The Neumann gap of a polyomino of 16 squares

· · · · A · · ·
· · B C D E · ·
· · F G · H I J
K L M N · O · ·
· · · · · P · ·

With ∂ψ/∂n = 0 on the boundary of these 16 unit squares, the continuum −∇² has λ₁ = 0. Bound λ₂. Does the Payne–Weinberger bound for convex regions survive?

Bounds are rounded outwards (lower ones down, upper ones up). Widths and ratios come from the printed bounds.

Let m be the mean of ψ on a square. Over adjacent pairs, Σ(m − m′)² ≤ ∫|∇ψ|², and the variance within the squares is at most ∫|∇ψ|²/π². Adding the variances between and within them gives 1/λ₂ ≤ 1/a + 1/π², where a is the gap of the squares' graph Laplacian.

Dropping FG and MN leaves a tree. Join every pair of squares by its path. By Cauchy–Schwarz, 16/a is at most the largest total length of the paths through one link.

link | smaller side | sizes | each side's summed distances to it | total length
CD | BCFGKLMN | 8, 8 | 18, 18 | 8×8 + 8×18 + 8×18 = 352
DE | EHIJOP | 6, 10 | 11, 27 | 6×10 + 10×11 + 6×27 = 332
BC | BFKLM | 5, 11 | 10, 29 | 5×11 + 11×10 + 5×29 = 310
EH | HIJOP | 5, 11 | 6, 37 | 5×11 + 11×6 + 5×37 = 306
BF | FKLM | 4, 12 | 6, 40 | 4×12 + 12×6 + 4×40 = 280
FM | KLM | 3, 13 | 3, 52 | 3×13 + 13×3 + 3×52 = 234
LM | KL | 2, 14 | 1, 65 | 2×14 + 14×1 + 2×65 = 172
HI | IJ | 2, 14 | 1, 51 | 2×14 + 14×1 + 2×51 = 144
HO | OP | 2, 14 | 1, 51 | 2×14 + 14×1 + 2×51 = 144
CG | GN | 2, 14 | 1, 41 | 2×14 + 14×1 + 2×41 = 124
KL | K | 1, 15 | 0, 79 | 15 + 79 = 94
IJ | J | 1, 15 | 0, 65 | 15 + 65 = 80
OP | P | 1, 15 | 0, 65 | 15 + 65 = 80
GN | N | 1, 15 | 0, 55 | 15 + 55 = 70
AD | A | 1, 15 | 0, 43 | 15 + 43 = 58

So a ≥ 1/22 and λ₂ ≥ 0.0452. The full Laplacian has the diagonal (1, 2, 3, 3, 2, 3, 3, 3, 2, 1, 1, 2, 3, 2, 2, 1). With 0.0751 taken off it, the pivots are 0.925, 1.92, 2.41, 1.43, 1.22, 2.24, 1.55, 2.04, 1.43, 0.228, 0.925, 0.844, 1.04, −0.712, 1.08, 0.00066. Only N's is negative, so a > 0.0751 and λ₂ ≥ 0.0745. From above, try a bilinear ψ with these corner values:

  ·   ·   ·   ·   3   2   ·   ·   ·
  ·   · −11  −9  −1   5  10   ·   ·
  ·   · −13 −11  −5  10  15  21  22
−22 −21 −17 −14 −13  19  19  20  22
−22 −21 −18 −16 −15  23  23   ·   ·
  ·   ·   ·   ·   ·  24  24   ·   ·

Summed from A to P, ∫|∇ψ|² = (88 + 48 + 352 + 744 + 300 + 112 + 280 + 316 + 112 + 16 + 6 + 76 + 52 + 30 + 96 + 6)/6 = 439, ∫ψ² = (214 + 4380 + 1696 + 534 + 3750 + 6862 + 4294 + 9082 + 12706 + 16264 + 16644 + 13378 + 9532 + 7584 + 15924 + 19884)/36 = 11894/3 and ∫ψ = 5/4. Without its mean, ψ gives λ₂ ≤ 0.111. On triangles of diameter h, Crouzeix–Raviart elements with Liu's correction, and conforming linear ones, give these lower and upper bounds:

h | edges | lower | upper | width/upper | time
1 | 111 | 0.084 | 0.114 | 26% | 10 ms
1/2 | 414 | 0.091 | 0.104 | 13% | 20 ms
1/4 | 1596 | 0.0952 | 0.1000 | 4.8% | 50 ms
1/8 | 6264 | 0.0966 | 0.0986 | 2.0% | 0.3 s (also bounding λ₃ to λ₆)

The farthest corners are 8 apart across and 2 in height. For a convex region, Payne and Weinberger would give λ₂ ≥ π²/68 = 0.145. Here that is false: it is 1.47 times the upper bound 0.0986, and the bilinear trial state already refutes it.